Lower bounds from spin-reflection positivity for an acyclic C₁₁H₁₃ radical in the Hubbard model

The molecule is C₁₁H₁₃, with the SMILES [CH2]C(=CC=C)C(=C)C=CC=C. Its 11 carbons, numbered in that order, have one π orbital each, and the 10 bonds are 1–2–3–4–5, 6–7, 8–9–10–11, 2–6 and 6–8. The Hamiltonian is H = −t Σ hᵢⱼ + U Σ nᵢ↑nᵢ↓, where hᵢⱼ = Σσ (c†ᵢσ cⱼσ + h.c.) hops along a bond. Here t = 1 and U = 3, so energies are in units of t.

E(M) is the lowest energy of this finite lattice model with 11 π electrons and Sᶻ = M, that is, with total spin at least M. We certify these energies and the spin gap.

Bounds are rounded outwards (lower ones down, upper ones up), unless marked ≈. Differences and percentages come from the printed numbers, and errors marked < are rounded up.

Atoms 1, 3, 5, 6, 9 and 11 form one sublattice, against five in the other, and we start from half the difference, M = 1/2. Exchange particles and holes for the down spins, with a sign on one sublattice. A state becomes a 462×462 matrix W, indexed by the occupations a of six up electrons and b of six down holes. H acts as L(W) = TW + WT + D∘W, where T is the spinless hopping, ∘ multiplies entries, and D(a, b) = 18 − 3a·b. The cross term is minus a Gram matrix.

Replacing a Hermitian W by |W| can't raise that term and changes no other, so some lowest state has W₀ ⪰ 0 (Lieb). If W ≻ 0 and L(W) ⪰ eW, then E(1/2) tr(W₀W) = tr(W₀L(W)) ≥ e tr(W₀W). This matrix form of Barta's bound needs only 462×462 factorizations for 213,444 amplitudes. The Hückel levels are ±2.133, ±1.659, ±1.331, ±0.863, ±0.426 and 0. W = 1 has L(W) = 2T, so the lowest six give e ≈ 2×(−6.412) = −12.824. The best determinant found gives −5.89038 and a converged Lanczos vector −6.93758. Errors below are measured from the latter, as shares of the correlation energy between the two, 1.04720.

The matrix exp(−βT) is a projected spin-density-wave state, and multiplying its entries by exp(−gD), a Gutzwiller factor, keeps it positive. With tr W² = 1 and δ = 10⁻⁷ added to the diagonal, the largest e and the Rayleigh quotient bracket E(1/2) (a dash is below −100):

β | g = 0 | g = 0.05 | g = 0.1 | g = 0.2 | g = 0.3
0.3 | [−8.9, −4.6] | [−9.3, −4.2] | [−9.7, −3.8] | [−10.3, −3.0] | [−10.9, −2.3]
0.5 | [−9.6, −5.8] | [−8.1, −5.6] | [−8.5, −5.3] | [−9.2, −4.5] | [−9.9, −3.6]
0.7 | [−34, −6.12] | [−11.7, −6.19] | [−7.68, −6.08] | [−8.5, −5.4] | [−9.3, −4.5]
1.5 | [–, −5.5] | [−47, −6.17] | [−20, −6.56] | [−7.82, −6.68] | [−8.2, −6.13]
3 | [–, −5.0] | [−67, −5.7] | [−31, −6.30] | [−16.1, −6.72] | [−12.9, −6.40]
10 | [–, −4.8] | [–, −5.6] | [−63, −6.17] | [−38, −6.65] | [−34, −6.39]

The best lower bound here, at β = 0.7 and g = 0.1, errs by 71%, and the best upper bound, at β = 3 and g = 0.2, by 21%. The latter state's own lower bound is worse than that of W = 1. Lanczos vectors grown from W = 1 needn't be positive, so δ is tuned for their lower bounds.

steps | least eigenvalue of W | δ | E(1/2) ≥ | error | E(1/2) ≤ | error
4 | −0.03 | 0.1 | −9.16 | 212% | −5.733 | 115%
8 | −0.01 | 0.1 | −8.24 | 124% | −6.730 | 20%
12 | −0.02 | 0.3 | −10.18 | 310% | −6.885 | 5.0%
16 | −0.006 | 0.1 | −9.93 | 286% | −6.927 | 1.0%
24 | −9×10⁻⁵ | 3×10⁻⁴ | −7.74 | 77% | −6.93753 | 0.0048%
32 | −5×10⁻⁶ | 10⁻⁴ | −7.33 | 37% | −6.93758 | <0.0010%

After 99 Lanczos steps, W's eigenvalues begin 0.778, 0.323, 0.235, 0.218 and 0.188, and four of the 462 are below 10⁻⁷. With δ = 10⁻⁹ it proves −6.93760 ≤ E(1/2) ≤ −6.93758, in 2.4 s. Other sectors go the same way.

M | size of W | free electrons | E(M) ≥ | E(M) ≤ | E(M) − E(M − 1)
1/2 | 462 | −12.824 | −6.9376 | −6.9375 | –
3/2 | 330 | −11.972 | −6.4783 | −6.4782 | [0.4592, 0.4594]
5/2 | 165 | −10.246 | −5.5478 | −5.5477 | [0.9304, 0.9306]
7/2 | 55 | −7.584 | −4.0750 | −4.0749 | [1.4727, 1.4729]
9/2 | 11 | −4.266 | −2.3384 | −2.3383 | [1.7365, 1.7367]
11/2 | 1 | 0.000 | 0.0000 | 0.0000 | [2.3383, 2.3384]

So the ground state is a doublet, and the lowest state of higher spin is 0.4592 to 0.4594 above it, against 0.852 for free electrons.